What does it cost to align the spins of Tm⁸⁺?

The thulium ion Tm⁸⁺ has 61 electrons and a fixed nucleus, with H = Σᵢ(−½∇ᵢ² − 69/rᵢ) + W (continuum, nonrelativistic, atomic units), where W sums 1/rᵢⱼ over 1830 pairs. Bound the lowest energy E(S) at total spin S = 1/2, 9/2, 19/2, 29/2, 37/2, 45/2, 51/2, 59/2 and 61/2, and compare it with the ground state's, E₀.

Bounds, including those on the percentage cost of full polarization, are rounded outwards (lower ones down, upper ones up). Gaps and percentages come from the printed numbers.

The Hartree–Fock determinant [Kr] 4d¹⁰ 4f¹⁰ 5s² 5p³ ⁸I° gives E₀ ≤ −12922. A multiplet of spin S or more has a component with 61/2 + S electrons up and 61/2 − S down, which fill levels separately. Without W, shell n holds n² of each at −2380.5/n²:

S | up, by shell | down, by shell | Σ 1/(2n²) | E(S) ≥
1/2 | 1 + 4 + 9 + 16 + 1 | 1 + 4 + 9 + 16 | 201/50 | −19140
9/2 | 1 + 4 + 9 + 16 + 5 | 1 + 4 + 9 + 12 | 159/40 | −18925
19/2 | 1 + 4 + 9 + 16 + 10 | 1 + 4 + 9 + 7 | 627/160 | −18658
29/2 | 1 + 4 + 9 + 16 + 15 | 1 + 4 + 9 + 2 | 309/80 | −18390
37/2 | 1 + 4 + 9 + 16 + 19 | 1 + 4 + 7 | 848/225 | −17944
45/2 | 1 + 4 + 9 + 16 + 23 | 1 + 4 + 3 | 272/75 | −17267
51/2 | 1 + 4 + 9 + 16 + 25 + 1 | 1 + 4 | 253/72 | −16730
59/2 | 1 + 4 + 9 + 16 + 25 + 5 | 1 | 221/72 | −14614
61/2 | 1 + 4 + 9 + 16 + 25 + 6 | 0 | 31/12 | −12300

This already excludes S = 61/2 for the ground state. Smearing the 61 electrons to Gaussians of width s lowers their repulsion, and their difference from a screening charge (charges q shaped like exp(−r²/a²)) has a positive Coulomb energy. Dropping that square gives Onsager's inequality W ≥ Σᵢu(rᵢ) − D, with u(r) = maxₛ[Σq erf(r/√(a² + s²))/r − 1/(√(2π)s)] and D = ΣΣqq′/√(π(a² + a′²)). That leaves independent electrons, whose lowest levels we add up. In −½∇² − 69/r + u with no condition on the spin, (q, a) = (1.9, 0.022), (7, 0.068), (17.7, 0.18), (33.6, 0.53) gives D ≤ 4874.30 and, per electron, the lower bounds 1s² −2050.49, 2s² −339.07, 2p⁶ −325.54, 3s² −80.29, 3p⁶ −73.87, 3d¹⁰ −61.56, 4s² −19.75, 4p⁶ −17.08, 4d¹⁰ −12.15, 5s² −6.56, 4f¹³ −5.78, so E₀ ≥ −8303.50 − 4874.30 ≥ −13178.

Refitting the screening for each S, and taking a determinant of that spin, brackets each excitation energy:

S | determinant | E(S) ≤ | E(S) ≥ | E(S) − E₀
1/2 | [Kr] 4d¹⁰ 4f¹¹ 5s² 5p² | −12922 | −13178 | 0 to 256
9/2 | [Kr] 4d¹⁰ 4f⁹ 5s² 5p³ 5d | −12921 | −13175 | 0 to 257
19/2 | [Kr] 4d⁸ 4f⁷ 5s 5p³ 5d⁵ 6s | −12897 | −13145 | 0 to 281
29/2 | [Ar] 3d¹⁰ 4s² 4p⁴ 4d⁵ 4f⁷ 5s 5p³ 5d⁵ 5f⁵ 6s | −12828 | −13067 | 0 to 350
37/2 | [Ar] 3d⁸ 4s 4p³ 4d⁵ 4f⁷ 5s 5p³ 5d⁵ 5f⁷ 6s 6p² | −12658 | −12884 | 38 to 520
45/2 | [Ne] 3s² 3p⁵ 3d⁵ 4s 4p³ 4d⁵ 4f⁷ 5s 5p³ 5d⁵ 5f⁷ 6s 6p³ 6d³ | −12355 | −12562 | 360 to 823
51/2 | [Ne] 3s 3p³ 3d⁵ 4s 4p³ 4d⁵ 4f⁷ 5s 5p³ 5d⁵ 5f⁷ 5g 6s 6p³ 6d⁵ | −12077 | −12268 | 654 to 1101
59/2 | 1s² 2s 2p³ 3s 3p³ 3d⁵ 4s 4p³ 4d⁵ 4f⁷ 5s 5p³ 5d⁵ 5f⁷ 5g⁵ 6s 6p³ 6d⁵ | −10607 | −10753 | 2169 to 2571
61/2 | 1s 2s 2p³ 3s 3p³ 3d⁵ 4s 4p³ 4d⁵ 4f⁷ 5s 5p³ 5d⁵ 5f⁷ 5g⁶ 6s 6p³ 6d⁵ | −8484 | −8605 | 4317 to 4694

Here are the certificates for four of these rows. For S = 29/2, (q, a) = (3.2, 0.029), (12.1, 0.1), (23.8, 0.29), (21.3, 0.92) and D ≤ 4465.53 (the unrounded sum of self-energies near 141, 584, 779, 197 and cross terms near 420, 295, 83.6, 1059, 314, 593). For S = 37/2, (q, a) = (2.9, 0.027), (10.5, 0.092), (22.6, 0.27), (24.2, 0.93) and D ≤ 4207.06 (the unrounded sum of self-energies near 124, 478, 755, 251 and cross terms near 358, 273, 85.1, 939, 307, 637). For S = 51/2, (q, a) = (2.7, 0.026), (10, 0.089), (20, 0.3), (27.6, 0.98) and D ≤ 3664.25 (the unrounded sum of self-energies near 112, 448, 532, 310 and cross terms near 329, 202, 85.8, 721, 316, 608). For S = 61/2, (q, a) = (2.8, 0.042), (9.7, 0.14), (20.4, 0.37), (27.6, 0.98) and D ≤ 3049.14 (the unrounded sum of self-energies near 74.5, 268, 449, 310 and cross terms near 210, 173, 88.9, 564, 305, 607). Lower bounds on the filled levels:

subshell | S = 29/2 | S = 37/2 | S = 51/2 | S = 61/2
1s | 1↑ 1↓ −2060.36 | 1↑ 1↓ −2068.82 | 1↑ 1↓ −2092.05 | 1↑ −2166.57
2s | 1↑ 1↓ −347.98 | 1↑ 1↓ −356.33 | 1↑ 1↓ −376.67 | 1↑ −413.63
2p | 3↑ 3↓ −334.43 | 3↑ 3↓ −343.05 | 3↑ 3↓ −364.10 | 3↑ −406.65
3s | 1↑ 1↓ −88.73 | 1↑ 1↓ −94.41 | 1↑ −107.86 | 1↑ −121.99
3p | 3↑ 3↓ −82.34 | 3↑ 3↓ −88.22 | 3↑ −102.23 | 3↑ −117.91
3d | 5↑ 5↓ −70.13 | 5↑ 3↓ −76.55 | 5↑ −91.97 | 5↑ −109.87
4s | 1↑ 1↓ −26.12 | 1↑ −29.22 | 1↑ −35.43 | 1↑ −40.07
4p | 3↑ 1↓ −23.39 | 3↑ −26.50 | 3↑ −32.82 | 3↑ −37.85
4d | 5↑ −18.35 | 5↑ −21.50 | 5↑ −28.10 | 5↑ −33.52
4f | 7↑ −11.83 | 7↑ −15.01 | 7↑ −22.15 | 7↑ −27.30
5s | 1↑ −8.85 | 1↑ −10.03 | 1↑ −12.34 | 1↑ −13.57
5p | 3↑ −7.79 | 3↑ −8.91 | 3↑ −11.16 | 3↑ −12.46
5d | 5↑ −5.92 | 5↑ −6.93 | 5↑ −9.07 | 5↑ −10.35
5f | 5↑ −3.81 | 7↑ −4.59 | 7↑ −6.47 | 7↑ −7.42
5g | empty | empty | 1↑ −3.66 | 9↑ −3.95
6s | 1↑ −3.99 | 1↑ −4.37 | 1↑ −4.99 | 1↑ −5.25
6p | empty | 2↑ −3.94 | 3↑ −4.51 | 3↑ −4.78
6d | empty | empty | 5↑ −3.71 | 2↑ −3.93

So E(29/2) ≥ −8601.28 − 4465.53 ≥ −13067, E(37/2) ≥ −8676.22 − 4207.06 ≥ −12884, E(51/2) ≥ −8603.07 − 3664.25 ≥ −12268 and E(61/2) ≥ −5555.18 − 3049.14 ≥ −8605. As −12884 > −12922, every ground state of Tm⁸⁺ has S ≤ 35/2. S = 29/2 is not excluded: its determinant is 94 above the best one, but its gap is 239. Between neighbouring rows the bounds prove E(37/2) < E(45/2), E(45/2) < E(51/2), E(51/2) < E(59/2) and E(59/2) < E(61/2).

Each gap, split by evaluating the steps in the determinant, against its exchange energy X (uncertified):

S | gap | smearing loss | dropped square | the rest | X | gap/X
1/2 | 256 | 110 | 144 | 2 | 265 | 0.97
9/2 | 254 | 110 | 142 | 2 | 265 | 0.96
19/2 | 248 | 107 | 139 | 2 | 263 | 0.94
29/2 | 239 | 103 | 134 | 2 | 261 | 0.92
37/2 | 226 | 97 | 127 | 2 | 256 | 0.88
45/2 | 207 | 87 | 118 | 2 | 247 | 0.84
51/2 | 191 | 79 | 109 | 3 | 245 | 0.78
59/2 | 146 | 59 | 85 | 2 | 226 | 0.65
61/2 | 121 | 44 | 75 | 2 | 210 | 0.58

From S = 1/2 to 61/2 the antiparallel pairs, which no Fermi hole keeps apart, go from 930 to 0, and the smearing loss from 42% to 21% of X. Full polarization costs between 33.4% and 35.7% of the total binding energy.